Anisotropic chiral Rabi model: bounds on ⟨b†b⟩

A doublet (σz = ±1, σ₊ = σ₋† = |↑⟩⟨↓|) couples to untruncated oscillators a and b. In units of a's quantum,
H = a†a + b†b + 1.5σz + 0.6(aσ₊ + a†σ₋) + (b†σ₊ + bσ₋).
Enclose ⟨b†b⟩ in the lowest of the states that H connects to |0,0,↓⟩ (no quanta in a, none in b).

Bounds are rounded outwards (lower ones down, upper ones up), and pivots are rounded down. Widths come from the printed numbers.

aσ₊ annihilates |0,0,↓⟩, and b†σ₊ and a†σ₋ alternately generate |0,0,↓⟩, |0,1,↑⟩, |1,1,↓⟩, |1,2,↑⟩, |2,2,↓⟩, …. In this chain d(n) = ⟨n|H|n⟩ and β(n) = ⟨n−1|H|n⟩², counting sites from 0.
|j,j,↓⟩: d(2j) = j + j − 1.5 = 2j − 1.5, β(2j) = 0.36j.
|j,j+1,↑⟩: d(2j+1) = j + (j+1) + 1.5 = 2j + 2.5, β(2j+1) = j+1.
Thus d = −1.5, 2.5, 0.5, 4.5, 2.5, 6.5, 4.5, 8.5, … and β = 0, 1, 0.36, 2, 0.72, 3, 1.08, 4, ….

The lowest state is a trial state for H + εb†b, whose lowest level therefore obeys E(ε) ≤ E(0) + ε⟨b†b⟩. So E(0) is needed from above, and E(±ε) from below. The state ψ = (100, −25, 8, −2) has Σψ² = 10693 and Σdψ² = −15000 + 1562.5 + 32 + 18 = −13387.5, and the links subtract 2(2500√1 + 200√0.36 + 16√2) ≥ 5285.2, so ⟨H⟩ ≤ (−13387.5 − 5285.2)/10693 ≤ −1.7462. Its own value of b†b, (625 + 64 + 8)/10693 ≈ 0.0652, is no bound.

For ε = 0.05, d(2j) = 2.05j − 1.5 and d(2j+1) = 2.05j + 2.55. For any weight q > 0, a link can lower the energy by at most qψ(n)² + (β/q)ψ(n−1)², by a completed square. So H ≥ diag R, with R(n) = d(n) − q(n) − β(n+1)/q(n+1) and q(0) = 0. The weights q(2j) = 1.6j and q(2j+1) = 1.6(j+1) give
R(2j) = 2.05j − 1.5 − 1.6j − 0.625 = 0.45j − 2.125,
R(2j+1) = 2.05j + 2.55 − 1.6(j+1) − 0.225 = 0.45j + 0.725.
Beyond site 3, R(n) ≥ R(4) = −1.225 ≥ x = −1.7434, so there the pivots of H − x, eliminated inwards by p(n) = d(n) − x − β(n+1)/p(n+1), are at least q(n). From q(4) = 3.2, rounding down:
p(3): 6.3434 − 0.72/3.2 → 6.1184
p(2): 2.2934 − 2/6.1184 → 1.9665
p(1): 4.2934 − 0.36/1.9665 → 4.1103
p(0): 0.2434 − 1/4.1103 → 0.0001
All are positive, so E(0.05) ≥ −1.7434.

For ε = −0.05, d(2j) = 1.95j − 1.5 and d(2j+1) = 1.95j + 2.45. The same q gives R(2j) = 0.35j − 2.125 and R(2j+1) = 0.35j + 0.625. Beyond site 3, R(n) ≥ R(4) = −1.425 ≥ x = −1.7498, and from q(4) = 3.2:
p(3): 6.1498 − 0.72/3.2 → 5.9248
p(2): 2.1998 − 2/5.9248 → 1.8622
p(1): 4.1998 − 0.36/1.8622 → 4.0064
p(0): 0.2498 − 1/4.0064 → 0.0001
So E(−0.05) ≥ −1.7498.

Hence ⟨b†b⟩ ≥ (−1.7434 + 1.7462)/0.05 = 0.056 and ⟨b†b⟩ ≤ (−1.7462 + 1.7498)/0.05 = 0.072. With more digits in the energies, and ⟨b†b⟩ ≈ 0.0631 as the scale:
last site kept | ε | lower | upper | width/⟨b†b⟩
1 | ±0.1 | −0.07 | 0.89 | 15
1 | ±0.01 | −1.19 | 1.31 | 40
1 | ±0.001 | −12.5 | 12.6 | 398
3 | ±0.1 | 0.0606 | 0.0657 | 0.081
3 | ±0.01 | 0.056 | 0.070 | 0.22
3 | ±0.001 | −0.01 | 0.13 | 2.2
7 | ±0.1 | 0.0613 | 0.0651 | 0.060
7 | ±0.01 | 0.06292 | 0.06331 | 0.0062
7 | ±0.001 | 0.063094 | 0.063133 | 6.2e-4

The curvature −E″(0) ≈ 0.037 adds about 0.037|ε| to the width at small ε, while errors in the energies are divided by |ε|. From the row with last site 7 and ε = ±0.001, 0.063094 ≤ ⟨b†b⟩ ≤ 0.063133.